A Landau-level droplet of seven spin-polarized fermions at L = 53 with inverse-square repulsion: bounds from smaller clusters

Seven spin-polarized fermions in the plane are restricted to one Landau level, with orbitals of angular momentum 0, 1, 2, … and total angular momentum L = 53, which leaves 2,400 states. A pair of relative angular momentum m (odd) has the energy V_m = 1/m, which is 1/r² in the lowest level, scaled. Bound the least interaction energy E.

Bounds are rounded outwards (lower ones down, upper ones up), the certificate's constant down, and the first term of each S(x) up. Gaps come from the printed numbers.

The energy is Σ V_m n_m, where n_m ≥ 0 is the mean number of pairs with that m, so conditions on the n_m bound it from below. The m of the 21 pairs sum to 7/2 times the part of L that isn't in the centre of mass, so Σ m n_m ≤ 7·53/2 = 185.5, a mean m ≤ 53/6. The optimum, on the convex hull of V_m, is n₇ = 1.75 and n₉ = 19.25, with V₇ = 1/7 and V₉ = 1/9, so E ≥ 1.75·(1/7) + 19.25·(1/9) → 2.38.

The guiding-centre structure factor at wave number √x is a mean square. Averaged over directions, that says S(x) = 3.5 exp(x/2) + Σ n_m L_m(x) ≥ 0, with Laguerre's L_m. With the first term rounded up, that optimum has S(0.4) ≈ 4.28 + 1.75·(−0.458) + 19.25·(−0.492) ≈ −6.0. Imposing it at 19 points up to x = 5 gives 3.46, at n₃ ≈ 2.04, n₅ ≈ 11.82, n₁₅ ≈ 0.586 and n₁₇ ≈ 6.56 (rounded afterwards). The rounded certificate is V_m ≥ 0.4308 − 0.0234 m + 0.0746 L_m(0.4) + 0.206 L_m(0.5) for m = 1, 3, …, 53, so E ≥ 21·0.4308 − 0.0234·185.5 − 0.0746·4.28 − 0.206·4.5 ≥ 3.45. The unrounded certificate, which isn't printed, proves the stronger 3.46.

Clusters give another bound. Let e_k(M) be the least energy of k particles with angular momentum M. Any k of the seven have the same energy per pair as the whole, and a mean internal M ≤ 53(k − 1)/6, so the lower convex hull of e_k over all M ≤ 53 bounds that energy. Only M near the mean are listed, but the hull also takes in the others, bounded by diagonalization or by the hull for k − 1.
k = 3, mean M ≤ 53/3: for M = 13 to 22, e₃ ≥ 0.55, 0.5452, 0.4305, 0.4305, 0.4269, 0.3541, 0.3541, 0.3525, 0.3007, 0.3007. The hull rests on M = 15 and 18, so E ≥ (21/3)·[(1/9)·0.4305 + (8/9)·0.3541] ≥ 2.53.
k = 4, mean M ≤ 53/2: for M = 22 to 31, e₄ ≥ 1.026, 1.026, 1.0003, 0.9858, 0.8515, 0.8515, 0.836, 0.8281, 0.7266, 0.7266. The hull rests on M = 26 and 30, so E ≥ (21/6)·[(7/8)·0.8515 + (1/8)·0.7266] ≥ 2.92.

From above, the best single configuration, in the orbitals 1, 2, 8, 9, 10, 11, 12, has n₁, n₃, …, n₁₅ ≈ 2.36, 4.28, 1.88, 2.56, 2.80, 1.73, 0.87, 0.87 and, from all its unrounded n_m, E ≤ 5.32. Diagonalization gives 0.81, 5.47, 3.39, 2.03, 1.77, 1.74, 1.53, 1.17 and E ≤ 4.31.
bound | largest matrix | E ≥ | gap/4.31 | time
pairs | 1 | 2.38 | 45% | –
pairs and S(x) | 1 | 3.46 | 20% | 30 ms
k = 3 | 40 | 2.53 | 41% | 20 ms
k = 4 | 351 | 2.92 | 32% | 0.1 s

For L = 50 to 55, the best of these methods, rerun at each L, put E in [3.71, 4.70], [3.63, 4.32], [3.54, 4.32], [3.46, 4.31], [3.39, 4.26], [3.33, 4.21].